Model of an ion on sidebands of two modes with a Stark term: which of two sectors lies lower

A doublet (σz = ±1, σ₊ = σ₋† = |↑⟩⟨↓|) couples to untruncated oscillators a and b. In units of a's quantum,
H = a†a + b†b + 0.25σz − 0.5σz a†a + 0.1(a²σ₊ + a†²σ₋) + 0.2(b†σ₊ + bσ₋).
E₁ is the lowest energy among the states that H connects to |0,0,↓⟩ (no quanta in a, none in b), and E₂ the same for |0,0,↑⟩. Enclose E₂ − E₁.

Bounds are rounded outwards (lower ones down, upper ones up), and pivots are rounded down. Gaps come from the printed numbers.

First sector. a²σ₊ annihilates |0,0,↓⟩, and b†σ₊ and a†²σ₋ alternately generate |0,0,↓⟩, |0,1,↑⟩, |2,1,↓⟩, |2,2,↑⟩, |4,2,↓⟩, …. In this chain d(n) = ⟨n|H|n⟩ and β(n) = ⟨n−1|H|n⟩², counting sites from 0.
|2j,j,↓⟩: d(2j) = 2j + j − 0.25 + 0.5(2j) = 4j − 0.25, β(2j) = 0.01(2j)(2j−1).
|2j,j+1,↑⟩: d(2j+1) = 2j + (j+1) + 0.25 − 0.5(2j) = 2j + 1.25, β(2j+1) = 0.04(j+1).
Thus d = −0.25, 1.25, 3.75, 3.25, 7.75, 5.25, 11.75, 7.25, … and β = 0, 0.04, 0.02, 0.08, 0.12, 0.12, 0.3, 0.16, ….

Second sector. bσ₋ annihilates |0,0,↑⟩, and a†²σ₋ and b†σ₊ alternately generate |0,0,↑⟩, |2,0,↓⟩, |2,1,↑⟩, |4,1,↓⟩, |4,2,↑⟩, ….
|2j,j,↑⟩: d(2j) = 2j + j + 0.25 − 0.5(2j) = 2j + 0.25, β(2j) = 0.04j.
|2j+2,j,↓⟩: d(2j+1) = (2j+2) + j − 0.25 + 0.5(2j+2) = 4j + 2.75, β(2j+1) = 0.01(2j+2)(2j+1).
Thus d = 0.25, 2.75, 2.25, 6.75, 4.25, 10.75, 6.25, 14.75, … and β = 0, 0.02, 0.04, 0.12, 0.08, 0.3, 0.12, 0.56, ….

In the first sector, ψ = (20, −3) has Σψ² = 409 and Σdψ² = −100 + 11.25 = −88.75, and the links subtract 2(60√0.04) ≥ 24, so ⟨H⟩ ≤ (−88.75 − 24)/409 ≤ −0.275. For any weight q > 0, a link can lower the energy by at most qψ(n)² + (β/q)ψ(n−1)², by a completed square. So H ≥ diag R, with R(n) = d(n) − q(n) − β(n+1)/q(n+1) and q(0) = 0. In the second sector, q(2j) = j and q(2j+1) = 2j+2 give
R(2j) = 2j + 0.25 − j − 0.01(2j+1) = 0.98j + 0.24,
R(2j+1) = 4j + 2.75 − (2j+2) − 0.04 = 2j + 0.71.
Beyond site 3, R(n) ≥ R(4) = 2.2 ≥ x = 0.24, so there the pivots of H − x, eliminated inwards by p(n) = d(n) − x − β(n+1)/p(n+1), are at least q(n). From q(4) = 2, rounding down:
p(3): 6.51 − 0.08/2 → 6.47
p(2): 2.01 − 0.12/6.47 → 1.991
p(1): 2.51 − 0.04/1.991 → 2.489
p(0): 0.01 − 0.02/2.489 → 0.001
All are positive, so E₂ ≥ 0.24 > −0.275 ≥ E₁.

Conversely, for E₂, ψ = (20, −1) has Σψ² = 401 and Σdψ² = 100 + 2.75 = 102.75, and the links subtract 2(20√0.02) ≥ 5.65, so ⟨H⟩ ≤ (102.75 − 5.65)/401 ≤ 0.243. For E₁, q(2j) = 1.25(2j) and q(2j+1) = 1.25(j+1) give
R(2j) = 4j − 0.25 − 1.25(2j) − 0.032 = 1.5j − 0.282,
R(2j+1) = 2j + 1.25 − 1.25(j+1) − 0.008(2j+1) = 0.734j − 0.008.
Beyond site 3, R(n) ≥ R(5) = 1.46 ≥ x = −0.278, and from q(4) = 5:
p(3): 3.528 − 0.12/5 → 3.504
p(2): 4.028 − 0.08/3.504 → 4.005
p(1): 1.528 − 0.02/4.005 → 1.523
p(0): 0.028 − 0.04/1.523 → 0.001
Hence 0.515 ≤ E₂ − E₁ ≤ 0.243 + 0.278 = 0.521.

With more digits, and the two gaps' sum relative to the splitting of about 0.518:
last site kept | E₁ | E₂ | both gaps/splitting | decided | time
1 | [−0.27635, −0.27620] | [0.24189, 0.24203] | 5.6e-4 | yes | 7 ms
2 | [−0.27629354, −0.27629286] | [0.24196082, 0.24196180] | 3.2e-6 | yes | 8 ms
3 | [−0.2762933424, −0.2762933390] | [0.2419611986, 0.2419612024] | 1.4e-8 | yes | 5 ms
So 0.5182545376 ≤ E₂ − E₁ ≤ 0.5182545448 from the last row, against 0.5 without the coupling. The last row's upper states have ⟨a†a⟩ ≈ 4.27e-5, ⟨b†b⟩ ≈ 0.0170 and ⟨σz⟩ ≈ −0.966, against ⟨a†a⟩ ≈ 0.00651, ⟨b†b⟩ ≈ 3.26e-5 and ⟨σz⟩ ≈ 0.994 (uncertified).

With the couplings scaled by λ:
λ | E₂ − E₁
0.25 | [0.501, 0.502]
0.5 | [0.504, 0.505]
0.75 | [0.510, 0.511]
1 | [0.518, 0.519]
1.25 | [0.528, 0.529]
1.5 | [0.539, 0.540]
2 | [0.568, 0.569]